Delsarte–Yudin and Cohn–Woo three-point bounds for 23 axes on ℝP⁵ with the Coulomb repulsion 1/r

N = 23 undirected axes in ℝ⁶ act as classical particles. Two at an angle θ have the distance r = sin θ. The energy E sums 1/r over all 253 pairs, and E₀ is its minimum.

Bounds are rounded outwards (lower ones down, upper ones up). The percentages that pairs and triples leave or close come from the printed bounds, and shares of the slack are rounded so that they add up.

With t = cos²θ, a pair has f(t) = 1/(1 − t)^(1/2). The zonal polynomials of ℝP⁵ are P₁ = (6t − 1)/5, P₂ = (80t² − 48t + 3)/35, P₃ = (112t³ − 120t² + 30t − 1)/21, P₄ = (2304t⁴ − 3584t³ + 1680t² − 240t + 5)/165, … By the addition theorem, each structure factor S_k = 1 + (2/23) Σ_pairs P_k(t) is a sum of squares. For h = Σ c_k P_k,
E = 264.5 c₀ − 11.5 h(1) + Σ_pairs (f − h) + 11.5 Σ_(k≥1) c_k S_k,
so E₀ ≥ 264.5 c₀ − 11.5 h(1) if h ≤ f and c₁, c₂, … ≥ 0.

Where should h touch f? The uniform moments are ⟨t^j⟩ = 1/6, 1/16, 1/32, … If S₁ to S_m vanished, a particle's 22 partners would have Σ t^j = 23⟨t^j⟩ − 1 = 17/6, 7/16, −9/32, … up to j = m. Rule m, the Gauss or Radau quadrature for these sums, puts w partners at each root t of a polynomial. As f's derivatives are nonnegative, its Hermite interpolant there is an h ≤ f. Each has c_k ≥ 0, and proves E₀ ≥ 11.5 Σ w f. The last column is the rule's own 1 + Σ w P_(m+1)(t), which no real configuration can make negative. All entries are calculated from the unrounded t and w.
m | polynomial | t (w) | f(t) | lower bound | S_(m+1)
1 | 132t − 17 | 0.129 (22) | 1.071 | 271.055 | −0.17
2 | t(136t − 21) | 0 (3.65), 0.154 (18.35) | 1.000, 1.087 | 271.4592 | 1.9
At m = 3, 160t² + 744t − 99 has a root outside (0, 1). Rule 2 has S₄ = 0.68, S₅ = 0.88, S₆ = 1.3, S₇ = 0.70, S₈ = 1.1, and nothing negative up to k = 14, so by duality those degrees add nothing.

For an explicit h of degree 2, round the nodes to 0, 0.15, 0.15 (doubled where h is tangent). Calculated unrounded and shown to 7 decimals, f's divided differences are
order 0: 1, 1.0846523, 1.0846523
order 1: 0.5643486, 0.6380308
order 2: 0.4912144
h = 1 + 0.5643486t + 0.4912144t(t − 0.15)
= 1 + 0.4906664t + 0.4912144t²
= 1.1124786 + 0.6544959 P₁ + 0.2149063 P₂.
Here f − h = t(t − 0.15)² f⁽³⁾(ξ)/6 ≥ 0, h(1) = 1.981881 and E₀ ≥ 271.458.

Could real particles follow rule 2? Call its shells A, B. The polynomials ℓ_a = Σ ℓ_ak P_k that are 1 on shell a and 0 on the others are −0.0794 − 5.3968 P₁, 1.0794 + 5.3968 P₁. Sums of their products would be uniform averages, so a pair in shell c, at t, would carry 23 Σ ℓ_ak ℓ_bk P_k(t)/n_k − ℓ_a(1)δ_bc − ℓ_b(1)δ_ac triangles with the other sides a and b, where n_k = 1, 20 counts harmonics. The table uses the unrounded t and ℓ.
ab on c | Gram determinant (best signs) | count
AA on A | 1 | 4.398
AB on A | 0.846 | −1.748
BB on A | 0.691 | 20.097
AA on B | 0.846 | −0.348
AB on B | 0.691 | 3.998
BB on B | 0.658 | 13.351
The count is negative for AB on A and AA on B.

For three distinct particles x, y, z let u = x·y, v = x·z, p = y·z − uv and q = (1 − u²)(1 − v²). The zonal polynomials of the azimuths about x become Q₀ = 1, Q₁ = p, Q₂ = (5p² − q)/4, Q₃ = (7p³ − 3pq)/4, Q₄ = (21p⁴ − 14p²q + q²)/8, Q₅ = (33p⁵ − 30p³q + 5pq²)/8, … Averaged over triples, for i, j of the parity of k, M_k[i, j] = 21⟨u^i v^j Q_k⟩ + ⟨u^(i+j) (1 − u²)^k⟩ is positive semidefinite, by the same addition theorem, and the Gram determinant requires q ≥ p². A semidefinite program adds this up to total degree D, and interval arithmetic verifies its bound (D = 24 lost precision and is left out).
D | moments | nearest shells t (w) with w > 0.06, uncertified | lower bound | seconds
8 | 14 | 0 (3.5), 0.15 (18.3), 0.27 (0.2) | 271.4650 | 0.1
12 | 33 | 0.02 (4.9), 0.13 (3.7), 0.17 (13.4) | 271.4763 | 0.2
16 | 63 | 0 (2.2), 0.07 (5), 0.17 (14.8) | 271.4772 | 1.4
20 | 107 | 0 (2.2), 0.07 (5), 0.17 (14.8) | no gain | 2.6

The best of 1000 numerical descents has, numerically, 5 kinds of site (9 + 6 + 6 + 1 + 1), with t from 0.003 to 0.271. Its verified energy gives 271.4772 ≤ E₀ ≤ 271.5452. Random positions average 286.34, so the correlation energy (the amount that the upper bound saves) is 14.79. Pairs alone leave 0.58% of the correlation energy. Triples close 6.7% of that at D = 8, 19.9% at D = 12, 20.9% at D = 16 and 20.9% at D = 20, leaving 0.46%.

At D = 12 the gain over pairs (uncertified) falls to 6% without M₁, 16% without M₂ and under 1% without M₃. It stays above 95% without any one of q ≥ p², M₀, M₄ and M₅. These tests don't cover the other constraints. At D = 16, S₁ to S₄ are 0, 0.0014, 1.9, 0.64 in the relaxed optimum (where 0 means under 10⁻⁴) and 0.00047, 0.018, 1.9, 0.62 in the trial. On the trial, the certificate's slack comes from penalized triangles (31%), M₃ (20%), M₄ (16%), M₂ (14%), pairs off the contacts (9%), M₀ (6%) and smaller terms (4%). No pair's slack can exceed the gap, so interval bounds on it show that a ground state has every r ≥ 0.33.